Bounding an observable with 2-RDM conditions: 6 electrons in 5 orbitals of azete with its C4–H7 bond stretched to 1.80 Å

Azete (C₃H₃N, SMILES C1=CN=C1, with its heavy atoms numbered from the left), with its C4–H7 bond stretched from 1.08 to 1.80 Å. Bond lengths in Å: N–C4 1.27. We keep 6 electrons in 5 localized RHF/cc-pVDZ orbitals, and freeze the other 22. Filled in the mean field: 1 = sp(N), 2 = σ(C4–H7), 3 = π(N–C4). Empty: 4 = σ*(C4–H7), 5 = π*(N–C4).

H = Σ h_pq E_pq + ½ Σ (pq|rs)(E_pq E_rs − δ_qr E_ps), where E_pq = a_p†a_q + b_p†b_q, and a and b annihilate up and down electrons. Our bounds are for this finite model, defined by these rounded integrals, with h_pq = h_qp, (pq|rs) = (qp|rs) = (rs|pq) and all others zero. All energies are in millihartree.
h11 = −2754, h22 = −2095, h33 = −2523, h44 = −1813, h55 = −2200, h12 = −29, h14 = 51, h24 = −290, h35 = −198
(11|11) = 760, (11|22) = 230, (11|33) = 493, (11|44) = 252, (11|55) = 458, (22|22) = 517, (22|33) = 307, (22|44) = 505, (22|55) = 362, (33|33) = 522, (33|44) = 325, (33|55) = 504, (44|44) = 532, (44|55) = 378, (55|55) = 539
(12|12) = 1, (13|13) = 43, (14|14) = 9, (15|15) = 43, (23|23) = 10, (24|24) = 159, (25|25) = 24, (34|34) = 8, (35|35) = 150, (45|45) = 19
(11|12) = 3, (11|14) = −47, (11|24) = 49, (11|35) = 165, (22|12) = −4, (22|14) = 16, (22|24) = 23, (22|35) = −80, (33|12) = 7, (33|14) = −13, (33|24) = 89, (33|35) = 55, (44|12) = −4, (44|14) = 17, (44|24) = 10, (44|35) = −75, (55|12) = 7, (55|14) = −7, (55|24) = 117, (55|35) = −5
(12|24) = 10, (12|35) = −2, (13|15) = 41, (13|25) = −4, (13|34) = −2, (13|45) = −4, (14|24) = −4, (14|35) = −19, (15|25) = −5, (15|34) = −2, (15|45) = −4, (23|25) = −15, (23|34) = 8, (23|45) = −12, (24|35) = −40, (25|34) = −11, (25|45) = 20, (34|45) = −10

We want two-sided bounds on A = n4 + n5, the number of electrons excited into σ*(C4–H7) and π*(N–C4), in the lowest singlet. Which conditions matter for it? The variational 2-RDM (two-electron reduced density matrix) lower bound, or bootstrap, is a semidefinite program. Its unknowns are the one- and two-body moments (expectation values), and it minimizes ⟨H⟩ under conditions that the true state meets. The moments that it finds, the minimizer, need not be those of any state. They can be taken real, and averaged over spin rotations and the changes of orbitals' signs that leave H unchanged. We start with the sum rules ⟨N⟩ = 6, ⟨E_pq N⟩ = 6⟨E_pq⟩ and ⟨S²⟩ = 0, and with ⟨O†O⟩ ≥ 0 for every O that removes two electrons (the P condition), adds two (Q) or moves one (G). To bound A, we minimize ⟨A⟩ or ⟨−A⟩ instead, with the ceiling ⟨H⟩ ≤ −9002.67, which is just above the energy of CI in the configurations 22200, 20220, 22002, 21111, 20022, 22101, 02202, 12111, 21210, 20202, 11220 and 21012. We build several such CI states with the help of the exact eigenvector, and pick one with a small error. At each step we try further conditions, going on to larger ones, up to a limit, if none gains much. We shortlist them by their results, and from that list keep the cheapest that narrows the range at least two thirds as much as the best. Tables also give the gain in the energy bound.

For orbital 1, say, α1 = a1†a1, β1 = b1†b1, α1′ = 1 − α1, n1 = E11, m1 = 2 − n1, S1 is its spin, and z1, s1 and d1 project on zero, single and double occupation. A configuration lists the number of electrons in each orbital. We compare with a trial state, here the lowest singlet eigenvector, at −9003.115. Its main configurations, with their weights rounded down, are 22200 91.3%, 20220 3.8%, 22002 3.6%, 21111 0.50%, 20022 0.18%, 22101 0.17%. Numbers are computed in floating point unless they are called proved. Proved bounds are rounded outwards. Unproved energies and gains can be off by 1 in their last digit, as we round them so that they add up. Working uses the printed numbers, an expectation value given without working uses the unrounded moments, and a 0 may be a small number rounded.

The trial state has ⟨A⟩ = 0.1757. Adding λA to H, made Hermitian, would change its energy by λ⟨A⟩ − ½χλ² to second order, with χ = 0.883 per hartree. So actual states with a small extra energy g can shift ⟨A⟩ by about √(2χg). P, Q and G bound the energy by −9006.171, which is g = 3.501 below the ceiling, and that suggests a range of ±0.0786. Diagonalizing H + λA for all λ shows that actual singlet states within that g shift it by −0.0699 and +0.0873 at most.

Step 1. The range is 0.1126 to 0.2728, a width of 0.1602. We always look at the end that is further from the trial state's value. Here that is the upper end, the minimizer of ⟨−A⟩. We show a few of the moments, rounded, in units of 10⁻⁴. We mostly pick ones that differ a lot from the trial state's, or that A or a test below depends on.
moment | meaning | trial state | minimizer
m3 | holes in π(N–C4) | 850 | 1337
n4 | electrons in σ*(C4–H7) | 884 | 1348
n5 | electrons in π*(N–C4) | 873 | 1380
z2 | σ(C4–H7) empty | 410 | 660
m2n4 | holes in σ(C4–H7) times electrons in σ*(C4–H7) | 1690 | 2656
m3n5 | holes in π(N–C4) times electrons in π*(N–C4) | 1623 | 2633
E53² | a pair from π(N–C4) to π*(N–C4) | −3830 | −4811
Against the trial state, the minimizer changes the terms of H that move no electrons by +35.74. Among the others, it saves most on moving a pair from π(N–C4) to π*(N–C4) (−14.71), then a pair from σ(C4–H7) to σ*(C4–H7) (−14.65).
With K = n4 + n5 electrons excited, ⟨K(K − 1)⟩/⟨K⟩ would be 1 for double excitations alone. It is 1.08 in the trial state and 1.34 in the minimizer, whose excitations come in larger bunches.

To find the numbered tests, we scan thousands of simple inequalities at the minimizer, and pick a few that it breaks, favouring short ones with a large estimated gain.

(1) W = 3 S2·S3 − 5 S2·S5 vanishes unless σ(C4–H7) has an unpaired electron. If only orbital 3 has one too, W ≥ −9/4, and if only 5 has, W ≥ −5/4. If both have, W is −½ in the quartet and −3 or 4 in the doublets. So W ≥ −3 s2.
⟨3 s2 + 3 S2·S3 − 5 S2·S5⟩ = 3(23) + 3(−16) − 5(8) = −19, which is impossible. The trial state gives 34.

Erdahl's T2 condition is ⟨O†O + OO†⟩ ≥ 0 for any sum O of products of a creator followed by two annihilators. The three-body terms cancel.
(2) This tests the amplitude for moving two electrons from π(N–C4) and σ*(C4–H7) to σ(C4–H7) and π*(N–C4) with the T2 operators u = E32a4 and v = E54a4, writing (u,v) for ⟨u†v + vu†⟩.
(u,u) = ⟨m2 − ½ m2m3 − ½ m2n4 + ½ m3n4 − 2 S2·S3⟩ = 1342 − ½(496) − ½(2656) + ½(488) − 2(−16) = 42
(v,v) = ⟨½ n5 + d4 − ½ n4n5⟩ = ½(1380) + 656 − ½(512) = 1090
(u,v) = ⟨½ E23E54⟩ = ½(1036) = 518
For O = 2u − v, (O,O) = 4(42) + 1090 − 4(518) = −814, which is impossible. The trial state gives 148.

(3) An odd number of electrons in sp(N) and π*(N–C4) leaves a net spin. With Y = m1 + 2 m3 − n5 − 1 and T = S1 + S5, Y + 2Tz is odd, so its square is at least 1, and averaging over rotations gives 3Y² + 4T² ≥ 3.
⟨Y²⟩ = ⟨1 − m1 + 3 n5 + 2 z1 + 8 z3 + 2 d5 + 4 m1m3 − 2 m1n5 − 4 m3n5⟩ = 10000 − 49 + 3(1380) + 2(15) + 8(636) + 2(666) + 4(16) − 2(79) − 4(2633) = 9915
⟨T²⟩ = ⟨¾ s1 + ¾ s5 + 2 S1·S5⟩ = ¾(18) + ¾(47) + 2(−2) ≈ 45
⟨3Y² + 4T² − 3⟩ = 3(9915) + 4(45) − 30000 = −75, which is impossible. The trial state gives 125.

T1 is like T2, but for products of three annihilators. Braces limit O to some orbitals. We can ask that a few orbitals have a positive reduced density matrix, with only the electron numbers and spins that the other orbitals can complete. Its higher moments are new unknowns, shared with any other condition on those orbitals. A triangle inequality says that the probabilities of an occupation pattern on three spin orbitals and of its opposite have a nonnegative sum. The Brillouin conditions are ⟨[H, E_pq]⟩ = 0, which holds in any eigenstate.
A condition's cost is its number of Lagrange multipliers: one for an equation or inequality, and r(r + 1)/2 for each spin block with r rows, which makes 1000 for P, Q and G.
To search for good orbitals for a type of condition, we estimate the gains of many choices for the end that we look at, solve with up to three of the most promising, and list the best for that end. Other candidates may just take the orbitals of a numbered test. In all we solve with 17 conditions, and list 10. From a long list like this one we also drop some at random, but never the best of all for that end.
condition | cost | energy gain | least ⟨A⟩ | greatest ⟨A⟩ | width
(2) alone | 1 | 0.931 | 0.1191 | 0.2551 | 0.1360
(3) alone | 1 | 0.006 | 0.1127 | 0.2726 | 0.1599
(2) with any coefficients | 3 | 1.114 | 0.1210 | 0.2531 | 0.1321
Brillouin conditions | 10 | 0.000 | 0.1128 | 0.2726 | 0.1598
T1 on {2,4,5} | 37 | 0.374 | 0.1154 | 0.2666 | 0.1512
(1) for every choice of orbitals | 60 | 0.045 | 0.1133 | 0.2726 | 0.1593
density matrix of {1,3,5} | 91 | 0.049 | 0.1131 | 0.2720 | 0.1589
density matrix of {2,4,5} | 91 | 1.158 | 0.1232 | 0.2537 | 0.1305
density matrix of {2,3,5} | 91 | 0.446 | 0.1162 | 0.2651 | 0.1489
all triangle inequalities | 240 | 0.006 | 0.1128 | 0.2726 | 0.1598
The Brillouin conditions close 0% of the energy gap, and under 1% of the range. We keep (2) alone.

Step 2. We look at the upper end, the minimizer of ⟨−A⟩.
moment | meaning | trial state | minimizer
d5 | π*(N–C4) doubly occupied | 398 | 606
n4 | electrons in σ*(C4–H7) | 884 | 1273
n5 | electrons in π*(N–C4) | 873 | 1277
m2n4 | holes in σ(C4–H7) times electrons in σ*(C4–H7) | 1690 | 2455
E53² | a pair from π(N–C4) to π*(N–C4) | −3830 | −4588

(4) This tests the amplitude for moving two electrons from π(N–C4) and σ*(C4–H7) to σ(C4–H7) and π*(N–C4) with the T1 operators u = a2a4b5, v = a3a5b5 and w = a3a4b4.
(u,u) = ⟨α2α4β5 + α2′α4′β5′⟩ = ⟨½ m2 − ¼ m2n4 − ¼ m2n5 + ¼ n4n5 + ⅓ S2·S4 − ⅓ S2·S5 − ⅓ S4·S5⟩ = 10
(v,v) = ⟨α3α5β5 + α3′α5′β5′⟩ = ⟨½ m3 + d5 − ½ m3n5⟩ = 27
(w,w) = ⟨α3α4β4 + α3′α4′β4′⟩ = ⟨½ m3 + d4 − ½ m3n4⟩ = 1060
(u,v) = ⟨a3†a5†a4a2⟩ = ⟨⅙ E32E54 − ⅙ E52E34⟩ = 6
(u,w) = ⟨a2†b5†b4a3⟩ = ⟨⅓ E23E54 + ⅙ E53E24⟩ = 192
(v,w) = ⟨a5†b5†b4a4⟩ = ⟨½ E54²⟩ = 133
For O = 5u + 2v − w, (O,O) = 25(10) + 4(27) + 1060 + 20(6) − 10(192) − 4(133) = −914, which is impossible. The trial state gives 114.

(5) The spin of π*(N–C4) can't pair fully with π(N–C4) and σ*(C4–H7) at once. They have spin j ≤ 1, and its product with a spin ½ is at least −(j + 1)/2. So S5·(S3 + S4) ≥ −s5.
⟨s5 + S3·S5 + S4·S5⟩ = 66 + (−45) + (−26) = −5, which is impossible. The trial state gives 13.3.

Three sets in braces give the orbitals for each of O's three factors. Doublet or quartet limits O to that spin. The stability condition is ⟨[O†, [H, O]]⟩ ≥ 0 for every combination O of the E_pq, which keeps N and S and so can't lower the energy.
We solve with 15 conditions, and list 10.
condition | cost | energy gain | least ⟨A⟩ | greatest ⟨A⟩ | width
Brillouin conditions | 10 | 0.012 | 0.1191 | 0.2544 | 0.1353
(5) for every choice of orbitals | 30 | 0.041 | 0.1199 | 0.2549 | 0.1350
T1 on {2,3}{4,5}{4,5} | 39 | 0.579 | 0.1259 | 0.2458 | 0.1199
quartet T2 on {2,4,5}†{2,5}{3,5} | 45 | 0.592 | 0.1248 | 0.2434 | 0.1186
density matrix of {2,3,4} | 91 | 0.604 | 0.1257 | 0.2446 | 0.1189
density matrix of {3,4,5} | 91 | 0.214 | 0.1220 | 0.2524 | 0.1304
T1 on {2,3}{4,5}{2,4,5} | 115 | 0.838 | 0.1282 | 0.2393 | 0.1111
(4) for every choice of orbitals | 120 | 0.440 | 0.1240 | 0.2493 | 0.1253
T2 on {2,4,5}†{5}{2,3,5} | 141 | 0.535 | 0.1243 | 0.2448 | 0.1205
stability condition | 325 | 0.000 | 0.1191 | 0.2551 | 0.1360
We keep quartet T2 on {2,4,5}†{2,5}{3,5}.

Step 3. We look at the upper end, the minimizer of ⟨−A⟩. The unit is now 10⁻⁵.
moment | meaning | trial state | minimizer
n4 | electrons in σ*(C4–H7) | 8840 | 11989
n5 | electrons in π*(N–C4) | 8729 | 12354
m2n4 | holes in σ(C4–H7) times electrons in σ*(C4–H7) | 16905 | 23259
m3n5 | holes in π(N–C4) times electrons in π*(N–C4) | 16235 | 22690
E42² | a pair from σ(C4–H7) to σ*(C4–H7) | −39425 | −45639

(6) This tests the amplitude for moving a pair from σ*(C4–H7) to π*(N–C4) with the T2 operators u = b5†a2a4 and v = b4†a2a5.
(u,u) = ⟨α2α4β5′ + α2′α4′β5⟩ = ⟨½ n4 − ¼ m2n4 + ¼ m2n5 − ¼ n4n5 + ⅓ S2·S4 + ⅓ S2·S5 + ⅓ S4·S5⟩ = ½(11989) − ¼(23259) + ¼(2812) − ¼(2889) + ⅓(−104) + ⅓(81) + ⅓(−561) ≈ −34, which is already impossible
(v,v) = ⟨α2β4′α5 + α2′β4α5′⟩ = ⟨½ n5 + ¼ m2n4 − ¼ m2n5 − ¼ n4n5 + ⅓ S2·S4 + ⅓ S2·S5 + ⅓ S4·S5⟩ = ½(12354) + ¼(23259) − ¼(2812) − ¼(2889) + ⅓(−104) + ⅓(81) + ⅓(−561) ≈ 10372
(u,v) = ⟨−a5†b5†b4a4⟩ = ⟨−½ E54²⟩ = −½(2082) = −1041
For O = 15u + v, (O,O) = 225(−34) + 10372 + 30(−1041) = −28508, which is impossible. The trial state gives 8430.

(7) X = n5 − m3, the electrons in π(N–C4) and π*(N–C4) less 2, takes integer values, so X² ≥ X.
⟨X⟩ = ⟨n5 − m3⟩ = 12354 − 11666 = 688
⟨X²⟩ = ⟨m3 + n5 + 2 z3 + 2 d5 − 2 m3n5⟩ = 11666 + 12354 + 2(5389) + 2(5596) − 2(22690) = 610
⟨½X(X − 1)⟩ = ½(610) − ½(688) = −39, which is impossible. The trial state gives 119.

We solve with 17 conditions, and list 10.
condition | cost | energy gain | least ⟨A⟩ | greatest ⟨A⟩ | width
(6) alone | 1 | 0.248 | 0.1283 | 0.2398 | 0.1115
(7) alone | 1 | 0.000 | 0.1248 | 0.2433 | 0.1185
Brillouin conditions | 10 | 0.002 | 0.1248 | 0.2431 | 0.1183
density matrix of {3,5} | 15 | 0.000 | 0.1248 | 0.2433 | 0.1185
quartet T1 | 55 | 0.000 | 0.1248 | 0.2434 | 0.1186
T1 on {2}{3,4,5}{2,3,4,5} | 84 | 0.409 | 0.1300 | 0.2362 | 0.1062
density matrix of {2,4,5} | 91 | 0.440 | 0.1306 | 0.2357 | 0.1051
quartet T2 on {1,2,4}†{2,4,5}{3,4,5} | 171 | 0.438 | 0.1301 | 0.2352 | 0.1051
stability condition | 325 | 0.000 | 0.1248 | 0.2434 | 0.1186
all of T1 | 875 | 1.108 | 0.1405 | 0.2194 | 0.0789
We keep all of T1.

T2′ extends T2 by letting each of its two squares add its own single annihilators, on any of the same orbitals, to O.
For comparison, we add whole conditions to P, Q and G in place of ours.
condition | cost | energy gap | width | width with the Brillouin conditions too
all of T1 | 875 | 0.425 | 0.0789 | 0.0787
all of T2′ | 10455 | 0.041 | 0.0586 | 0.0585

For the conditions that we kept, the Lagrange multipliers write A and −A as constants plus terms with nonnegative expectation values (sum-of-squares certificates, too long to print). Rounding them and the trial state, checking in exact arithmetic and rounding the result outwards proves 0.1404 ≤ ⟨A⟩ ≤ 0.2194.